Electrons at fillings 1/4, 3/8 and 5/7 of the n = 2 Landau level, in a square quantum well

Spin-polarized electrons on the infinite plane are confined to the n = 2 Landau level, with ν particles per flux quantum. Lengths are in magnetic lengths ℓ, and energies in e²/ℓ. The heights z and z′ are averaged over the lowest subband of a well of width 3, with density ∝ sin²(πz/3). The pair potential is v(r) = ⟨1/√(r² + (z − z′)²)⟩, with transform v̂(k) = (2π/k)⟨exp(−k|z − z′|)⟩. The level's form factor is F = 1 − x + (1/8)x², with x = k². We bound ε, the least interaction energy per particle less the uniform mean field, in this projected model.

Bounds are rounded outwards: lower ones and their terms down, and upper ones (the trial states' energies) up. Gaps and percentages come from the printed numbers.

The guiding centres Rⱼ have a structure factor s = ⟨|Σⱼ exp(ik·Rⱼ)|²⟩/N ≥ 0, averaged over angles and without the mean density's peak. Write x = k² and [f] = ∫s f exp(−x/2) dx. A particle has on average aₘ = 2ν − 2(−1)ᵐ + [Lₘ] ≥ 0 partners of relative angular momentum m, with Laguerre's Lₘ(x). The statistics make aₘ = 0 for even m. Pairs of holes can't be negative in number either, so aₘ ≥ 8 − 4/ν for odd m. With U = (1 − x + (1/8)x²)² v̂/(4π), ε = ε₀ + [U]/2, where ε₀ = −½∫U exp(−x/2) dx = −0.26346, rounded down. Since s ≥ 0, any W ≤ U has [W] ≤ [U]. A certificate is a W whose moment the constraints bound from below. Interval arithmetic proves each inequality for all x > 0.

Those are the pair constraints. For three-fermion operators O, ⟨O†O + OO†⟩ ≥ 0 gives matrix conditions on the same unknowns. T2 is for a pair with odd m and a hole with angular momentum j about it, up to some m + j. Its diagonal is aₘ/4 + [ψ] ≥ 1, where ψ = 2(i!/(i + l)!) xˡ Lᵢ⁽ˡ⁾(x)² exp(−x/2), i = min(m, j) and l = |m − j|. T1 is for three particles, up to some total angular momentum, and starts with 3a₁ + a₃ ≥ 16 − 16/(3ν).

ν = 1/4. Use T2 for m = 3 and j = 2, with ψ = (2/3)x(3 − 3x + (1/2)x²)² exp(−x/2). The optimum with pair constraints alone violates it, with a₃/4 + [ψ] = 0.858.
W = 0.0314L₀ + 0.0106L₂ + 0.014525L₃ + 0.0223L₄ + 0.0056L₅ + 0.0161ψ = 0.084425 − 0.181975x + 0.243975x²/2 − 0.159725x³/6 + 0.0503x⁴/24 − 0.0056x⁵/120 + 0.0161ψ ≤ U

x | 0.5 | 1.2 | 2 | 4.2 | 7 | 10 | 15
U | 0.1349 | 0.0001 | 0.0436 | 0.0945 | 0.0010 | 0.5462 | 6.129
W | 0.0318 | 0.00005 | 0.0354 | 0.0942 | 0.0007 | 0.5168 | 6.063

So [W] = 0.10445 − 0.16885ν + 0.0105a₃ + 0.0056a₅ + 0.0161(a₃/4 + [ψ] − 1), and ε ≥ −0.26346 + 0.03111 = −0.23235.

ν = 3/8. Use T2 for m = 1 and j = 1, with ψ = 2(1 − x)² exp(−x/2). The optimum with pair constraints alone violates it, with a₁/4 + [ψ] = 0.816.
W = 0.0138L₀ + 0.007875L₁ + 0.0071L₂ + 0.0144L₄ + 0.0036L₅ + 0.0315ψ = 0.046775 − 0.097675x + 0.1295x²/2 − 0.0936x³/6 + 0.0324x⁴/24 − 0.0036x⁵/120 + 0.0315ψ ≤ U

x | 0.5 | 1.2 | 2 | 4 | 5.7 | 10 | 14.4
U | 0.1349 | 0.0001 | 0.0436 | 0.0994 | 0.0300 | 0.5462 | 5.002
W | 0.0245 | −0.00004 | 0.0294 | 0.0853 | 0.0298 | 0.4794 | 4.966

So [W] = 0.07915 − 0.09355ν + 0.0036a₅ + 0.0315(a₁/4 + [ψ] − 1), and ε ≥ −0.26346 + 0.02203 = −0.24143.

ν = 5/7. Use T2 for m = 3 and j = 2, with ψ = (2/3)x(3 − 3x + (1/2)x²)² exp(−x/2). The optimum with pair constraints alone violates it, with a₃/4 + [ψ] = 0.919.
W = 0.03137L₀ + 0.01047L₂ + 0.0145675L₃ + 0.02234L₄ + 0.00545L₅ + 0.01647ψ = 0.0841975 − 0.1812525x + 0.2427125x²/2 − 0.1584275x³/6 + 0.04959x⁴/24 − 0.00545x⁵/120 + 0.01647ψ ≤ U

x | 0.5 | 1.2 | 2 | 4.1 | 7 | 10 | 15
U | 0.1349 | 0.0001 | 0.0436 | 0.0971 | 0.0010 | 0.5462 | 6.129
W | 0.0320 | 0.0001 | 0.0356 | 0.0971 | 0.0009 | 0.5149 | 6.123

So [W] ≥ 0.02267 + 0.01045(a₃ − 12/5) + 0.00545(a₅ − 12/5) + 0.01647(a₃/4 + [ψ] − 1), and ε ≥ −0.26346 + 0.01133 = −0.25213.

Upper bounds come from Hartree–Fock states. Uniform occupation gives νε₀, and each density wave adds its direct energy less its exchange.

State | ν = 1/4 | ν = 3/8 | ν = 5/7
uniform occupation | −0.0658 | −0.0987 | −0.1881
stripes | −0.1986 (period 6.2) | −0.2158 (period 6.2) | −0.2398 (period 6.2)
triangular Wigner crystal | −0.2047 | −0.2062 | −0.2395 (of holes)
triangular crystal of 2-particle bubbles | −0.2125 | −0.2200 | −0.2449 (of holes)
triangular crystal of 3-particle bubbles | −0.1880 | −0.2203 | −0.2389 (of holes)
triangular crystal of 4-particle bubbles | −0.1509 | −0.2079 | −0.2274 (of holes)

Optimized lower bounds follow, first from the pair constraints up to a given m, and last with one group of them left out.

Constraints | ν = 1/4 | ν = 3/8 | ν = 5/7 | Time
s ≥ 0 alone | −0.2635 | −0.2635 | −0.2635 | –
m ≤ 1 | −0.2635 | −0.2635 | −0.2635 | 0.1 s
m ≤ 3 | −0.2635 | −0.2635 | −0.2635 | 0.1 s
m ≤ 5 | −0.2353 | −0.2441 | −0.2533 | 0.06 s
m ≤ 7 | −0.2314 | −0.2435 | −0.2522 | 0.09 s
m ≤ 11 | −0.2313 | −0.2431 | −0.2522 | 0.09 s
m ≤ 15 | −0.2313 | −0.2431 | −0.2521 | 0.1 s
m ≤ 19 | −0.2313 | −0.2431 | −0.2521 | 0.2 s
pairs and T1 to 15 | −0.2313 | −0.2418 | −0.2521 | 0.3 s
pairs and T2 to 4 | −0.2313 | −0.2400 | −0.2521 | 0.2 s
pairs and T2 to 10 | −0.2299 | −0.2380 | −0.2513 | 0.4 s
pairs and T1 to 15 and T2 to 16 | −0.2293 | −0.2363 | −0.2510 | 1.7 s
m ≤ 19 without the statistics' zeros | −0.2313 | −0.2433 | −0.2521 | –
m ≤ 19 without aₘ ≥ 0 | −0.2421 | −0.2457 | −0.2521 | –
m ≤ 19 without hole pairs | – | – | −0.2554 | –

With gaps relative to the best trial state's gain over uniform occupation:
At ν = 1/4, −0.2293 ≤ ε ≤ −0.2125 (11%); T1 and T2 close 11% of the gap that pairs leave.
At ν = 3/8, −0.2363 ≤ ε ≤ −0.2203 (13%); T1 and T2 close 30% of the gap that pairs leave.
At ν = 5/7, −0.2510 ≤ ε ≤ −0.2449 (11%); T1 and T2 close 15% of the gap that pairs leave.

The first amplitudes at the relaxations' optima are uncertified, and 0 means under 0.0005.

m | 1 | 3 | 5 | 7
pseudopotential Vₘ | 0.337 | 0.291 | 0.243 | 0.200
ν = 1/4: aₘ with pair constraints | 0.57 | 0 | 0 | 0
with T1 and T2 | 0.62 | 0 | 0 | 1.11
in the best trial state | 1.00 | 0.05 | 0.28 | 0.75
ν = 3/8: aₘ with pair constraints | 1.57 | 0 | 0 | 2.92
with T1 and T2 | 1.37 | 0.41 | 0.50 | 2.41
in the best trial state | 1.52 | 0.75 | 0.79 | 1.30
ν = 5/7: aₘ with pair constraints | 2.78 | 2.40 | 2.40 | 2.43
with T1 and T2 | 2.77 | 2.40 | 2.40 | 3.15
in the best trial state | 2.80 | 2.46 | 2.64 | 2.87